The lowest energy per electron in the attractive Hubbard model on the chain

Spin-½ electrons move on an infinite one-dimensional lattice. The bonds are j–(j+1). Each site has two bonds.

  H = −Σ_bonds t T_ij + Σ_sites U d_i,

with T_ij = Σ_σ (c†_iσ c_jσ + h.c.), n_i = n_i↑ + n_i↓ and d_i = n_i↑ n_i↓. Here t = 1 and U = −8. What is the least x = x_c for which H + xN ≥ 0 at every electron number N? Then −x_c is the infimum of the energy per electron.

Bounds are rounded outwards (lower ones down, upper ones up), and Lanczos's values of Δ up; a tiny safety margin can shift even round values. Percentages come from the printed bounds.

A lower bound on x_c. A pair of energy Δ shows that x_c ≥ −Δ/2. The one-electron band is ε = −2 cos k. Apply c†_i↑ c†_i↓, summed over the cells R with phase exp(ikR) at k = 0, to the empty lattice. Lanczos's recursion from this state has the diagonal elements −8, 0, 0, 0, 0 and squared couplings 8, 4, 4, 4. Two vectors give Δ = −4 − √(16 + 8) ≤ −8.8989, and further ones −8.9417, −8.9441 and −8.9442.
A larger basis has every configuration, up to translation, that H reaches in a few steps from a pair within one site. With 25 of them, the lowest Δ is about −8.944 at k = 0, −8.884 at π/6, −8.718 at π/3, −8.485 at π/2, −8.246 at 2π/3, −8.067 at 5π/6 and −8.000 at π. At k = 0 the proved bounds are:
steps | configurations | x_c is at least
1 | 3 | 4.4494
2 | 5 | 4.4708
3 | 7 | 4.4720
4 | 9 | 4.4721
Going on to 25 configurations adds nothing at this precision.
One electron at k = 0 has energy at most −2.0000, so x_c ≥ 2, which is no better.

An upper bound. Spread the terms of one cell of H + xN over equivalent places in a cluster operator h. The whole is then a positive sum of symmetric copies of h, so if the empty state is lowest in each, it is an exact ground state. The table has the least x for which this was proved, with each type of term's total shared equally and with the shares optimized.
row | sites | bonds | equal weights | optimized | excess over 4.4721 | seconds
(a) | 0 1 | 1 | 4.829 | 4.829 | 8.0% | <0.1
(b) | 0 1 2 | 2 | 4.749 | 4.562 | 2.0% | <0.1
(c) | 0 1 2 3 | 3 | 4.690 | 4.494 | 0.49% | <0.1
(d) | 0 1 2 3 4 | 4 | 4.650 | 4.479 | 0.15% | 0.1
(e) | 0 1 2 3 4 5 | 5 | 4.622 | 4.475 | 0.065% | 0.4
(f) | 0 1 2 3 4 5 6 | 6 | 4.601 | 4.474 | 0.042% | 1

Row (a), with sites numbered from 1 as listed, has bonds 12. At x = 4.83, take
  h = −T_12 − 8(d_1 + d_2)/2 + 4.83(n_1 + n_2)/2.
With 1, 2, … electrons the lowest levels are all positive: about 1.42, 0.002, 2.25, 1.66. So x_c ≤ 4.83. The table's 4.829 has a separate certificate, not shown, with less rounded coefficients.

Row (b) has bonds 12 23. At x = 4.57, take
  h = −(T_12 + T_23)/2 − 1.439(d_1 + d_3)/2 − 6.561 d_2 + 1.006(n_1 + n_3)/2 + 3.564 n_2.
The levels are all positive: about 0.35, 0.006, 0.39, 0.23, 1.19, 1.14. So x_c ≤ 4.57. The table's 4.562 has a separate certificate.

Row (c) has bonds 12 23 34. At x = 4.5, take
  h = −0.5(T_12 + T_34)/2 − 0.5 T_23 − 0.198(d_1 + d_4)/2 − 7.802(d_2 + d_3)/2 + 0.226(n_1 + n_4)/2 + 4.274(n_2 + n_3)/2.
The levels are all positive: about 0.07, 0.003, 0.08, 0.07, 0.27, 0.32, 0.94, 1.00. So x_c ≤ 4.5. The table's 4.494 has a separate certificate.

Row (f) is best, and equal weights reach only 4.601. Result: 4.4721 ≤ x_c ≤ 4.474. So no larger complex can lie more than 0.0019 per electron below the best of the trial states. The upper bound comes from row (f), by a separate certificate that is not shown.